Antiferromagnetic spin-1 bosons on the square lattice at filling 1

Each site of the infinite square lattice holds any number of spin-1 bosons, with Cartesian components a, b, c, total number n and total spin S. A site has 4 neighbours.
H = −Σ_⟨ij⟩ K_ij + Σ u_i, with K_ij = a_i†a_j + b_i†b_j + c_i†c_j + h.c. and u = 6n(n − 1) + 1.2(S² − 2n).
Bound e, the lowest energy per site at mean density ⟨n⟩ = 1.

Bounds and percentage ranges are rounded outwards (lower ends down, upper ends up). Gaps and other percentages come from the printed numbers.

Anderson's bound writes H as a sum of overlapping cluster Hamiltonians h, each at least its lowest level. Single bonds need no chemical potential here. Each h conserves N = Σ n, so small N can be diagonalized (levels at or near the minimum are rounded down, to certified floors). For the tail of large N, h is bounded by a sum of one-site floors, since ±K_ij ≤ n_i + n_j, and S² ≥ 0 gives u ≥ −8.4n + 6n².
A bond has h = −K₁₂ + ¼(u₁ + u₂). For N = 0…3 the lowest levels are 0, −1, −1.2932, 0.004. For whole n the floor is 1.5n² − 3.1n ≥ 2n − 4.2 on each end, so h ≥ 2N − 8.4, which is at least −0.4 from N = 4 on. So e ≥ 2 × (−1.2932) ≥ −2.587.

Trial states bound e from above. The best Gutzwiller product of one-site states that was found has probabilities P(0), P(1), … ≈ 0.161, 0.683, 0.151, 0.005, <0.001, … with a condensate amplitude of 0.81. From its unrounded amplitudes, on-site energy 1.6093 and hopping −2.5931 give e ≤ −0.983. Products of clusters of 2 sites, holding 1/4 of the bonds, give −1.021.

In the table, a cluster's bonds first have equal weights within a class, each with its share of its ends. Then each u, n and bond gets its own weight. The chemical potential is optimized for every entry. Sectors up to the listed N are certified one by one, on symmetric states, which hold the lowest level by Perron–Frobenius. A star is all the bonds at one site. An asterisk means that the tail's floor is reached, so a higher N could do better. Gaps from the reweighted bounds to −1.021 are relative to T = 2.60, the size of the hopping energy in the cluster product.
clusters | sites | N ≤ | states in the largest sector | e ≥ (equal) | e ≥ (reweighted) | gap | seconds
bonds | 2 | 11 | 2184 | −2.587 | −2.587 | 60% | 0.2
pairs of adjacent bonds | 3 | 7 | 3312 | −1.919 | −1.893 | 34% | 0.4
4-rings | 4 | 8 | 10410 | −1.762 | −1.762 | 29% | 0.6
stars | 5 | 10 | 110685 | −1.540 | −1.525* | 19% | 26

For the stars, leaving the weights of n or of u unoptimized gives −1.535 or −1.540. With all weights free, also making equivalent sites agree on every P(n) up to n = 4 gives −1.521. Thus −1.521 ≤ e ≤ −1.021, and the Gutzwiller bound is too high by 1.4% to 21% of T.

With the hopping scaled by s, using reweighted 4-rings:
s | e ≥ | Gutzwiller e ≤
1/4 | −0.114 | 0.000
1/2 | −0.471 | −0.028
3/4 | −1.045 | −0.400
5/4 | −2.561 | −1.677
3/2 | −3.408 | −2.438
2 | −5.189 | −4.086
As e is concave in s, the true hopping energy at s = 1 is at least (−5.189 + 1.021)/1 = −4.168 and at most (−1.021 + 0.114)/0.75 < −1.209.